Lower bounds from spin-reflection positivity for a C₁₁H₁₁ radical with one square in the Hubbard model

The molecule is C₁₁H₁₁, with the SMILES [CH2]C=C(C(=C)C=C)C1=CC=C1. Its 11 carbons, numbered in that order, have one π orbital each, and the 11 bonds are 1–2–3–4–5, 6–7, 8–9–10–11, 3–8, 4–6 and 8–11. The Hamiltonian is H = −t Σ hᵢⱼ + U Σ nᵢ↑nᵢ↓, where hᵢⱼ = Σσ (c†ᵢσ cⱼσ + h.c.) hops along a bond. Here t = 1 and U = 2, so energies are in units of t.

E(M) is the lowest energy of this finite lattice model with 11 π electrons and Sᶻ = M, that is, with total spin at least M. We certify these energies and the spin gap.

Bounds are rounded outwards (lower ones down, upper ones up), unless marked ≈. Differences and percentages come from the printed numbers.

Atoms 1, 3, 5, 6, 9 and 11 form one sublattice, against five in the other, and we start from half the difference, M = 1/2. Exchange particles and holes for the down spins, with a sign on one sublattice. A state becomes a 462×462 matrix W, indexed by the occupations a of six up electrons and b of six down holes. H acts as L(W) = TW + WT + D∘W, where T is the spinless hopping, ∘ multiplies entries, and D(a, b) = 12 − 2a·b. The cross term is minus a Gram matrix.

Replacing a Hermitian W by |W| can't raise that term and changes no other, so some lowest state has W₀ ⪰ 0 (Lieb). If W ≻ 0 and L(W) ⪰ eW, then E(1/2) tr(W₀W) = tr(W₀L(W)) ≥ e tr(W₀W). This matrix form of Barta's bound needs only 462×462 factorizations for 213,444 amplitudes. The Hückel levels are ±2.3199, ±1.8193, ±1.2955, ±0.7033, ±0.3677 and 0. W = 1 has L(W) = 2T, so the lowest six give e ≈ 2×(−6.5057) = −13.0114. The best determinant found gives −7.96101 and a converged Lanczos vector −8.68586. Errors below are measured from the latter, as shares of the correlation energy between the two, 0.72485.

The matrix exp(−βT) is a projected spin-density-wave state, and multiplying its entries by exp(−gD), a Gutzwiller factor, keeps it positive. With tr W² = 1 and δ = 10⁻⁷ added to the diagonal, the largest e and the Rayleigh quotient bracket E(1/2) (a dash is below −100):

β | g = 0 | g = 0.05 | g = 0.1 | g = 0.2 | g = 0.3
0.3 | [−10.4, −5.4] | [−10.6, −5.1] | [−10.8, −4.8] | [−11.1, −4.1] | [−11.4, −3.5]
0.5 | [−9.57, −7.1] | [−9.8, −6.8] | [−9.9, −6.5] | [−10.3, −5.9] | [−10.6, −5.1]
0.7 | [−22, −7.76] | [−9.8, −7.69] | [−9.39, −7.5] | [−9.8, −7.0] | [−10.2, −6.3]
1.5 | [–, −7.99] | [−42, −8.24] | [−17.5, −8.38] | [−9.02, −8.38] | [−9.38, −8.03]
3 | [–, −7.83] | [−60, −8.16] | [−29, −8.40] | [−17.3, −8.57] | [−14.8, −8.37]
10 | [–, −7.76] | [–, −8.10] | [−85, −8.35] | [−65, −8.55] | [−73, −8.39]

The best lower bound here, at β = 1.5 and g = 0.2, errs by 46%, and the best upper bound, at β = 3 and g = 0.2, by 16%. The latter state's own lower bound is worse than that of W = 1. Lanczos vectors grown from W = 1 needn't be positive, so δ is tuned for their lower bounds.

steps | least eigenvalue of W | δ | E(1/2) ≥ | error | E(1/2) ≤ | error
4 | −0.03 | 0.1 | −10.46 | 245% | −7.139 | 213%
8 | −0.01 | 0.1 | −9.36 | 93% | −8.425 | 36%
12 | −0.01 | 0.3 | −10.94 | 311% | −8.632 | 7.4%
16 | −0.007 | 0.3 | −11.62 | 405% | −8.674 | 1.6%
24 | −4×10⁻⁴ | 0.01 | −10.89 | 304% | −8.68577 | 0.012%
32 | −8×10⁻⁶ | 10⁻⁴ | −8.79 | 14% | −8.68585 | 0.0014%

After 90 Lanczos steps, W's eigenvalues begin 0.880, 0.262, 0.212, 0.166 and 0.138, and one of the 462 is below 10⁻⁷. With δ = 10⁻⁹ it proves −8.68587 ≤ E(1/2) ≤ −8.68586, in 2.7 s. Other sectors go the same way.

M | size of W | free electrons | E(M) ≥ | E(M) ≤ | E(M) − E(M − 1)
1/2 | 462 | −13.0114 | −8.6859 | −8.6858 | –
3/2 | 330 | −12.2760 | −8.1759 | −8.1758 | [0.5099, 0.5101]
5/2 | 165 | −10.8694 | −7.2909 | −7.2908 | [0.8849, 0.8851]
7/2 | 55 | −8.2784 | −5.6108 | −5.6107 | [1.6800, 1.6802]
9/2 | 11 | −4.6398 | −3.1348 | −3.1347 | [2.4759, 2.4761]
11/2 | 1 | 0.0000 | 0.0000 | 0.0000 | [3.1347, 3.1348]

So the ground state is a doublet, and the lowest state of higher spin is 0.5099 to 0.5101 above it, against 0.7354 for free electrons.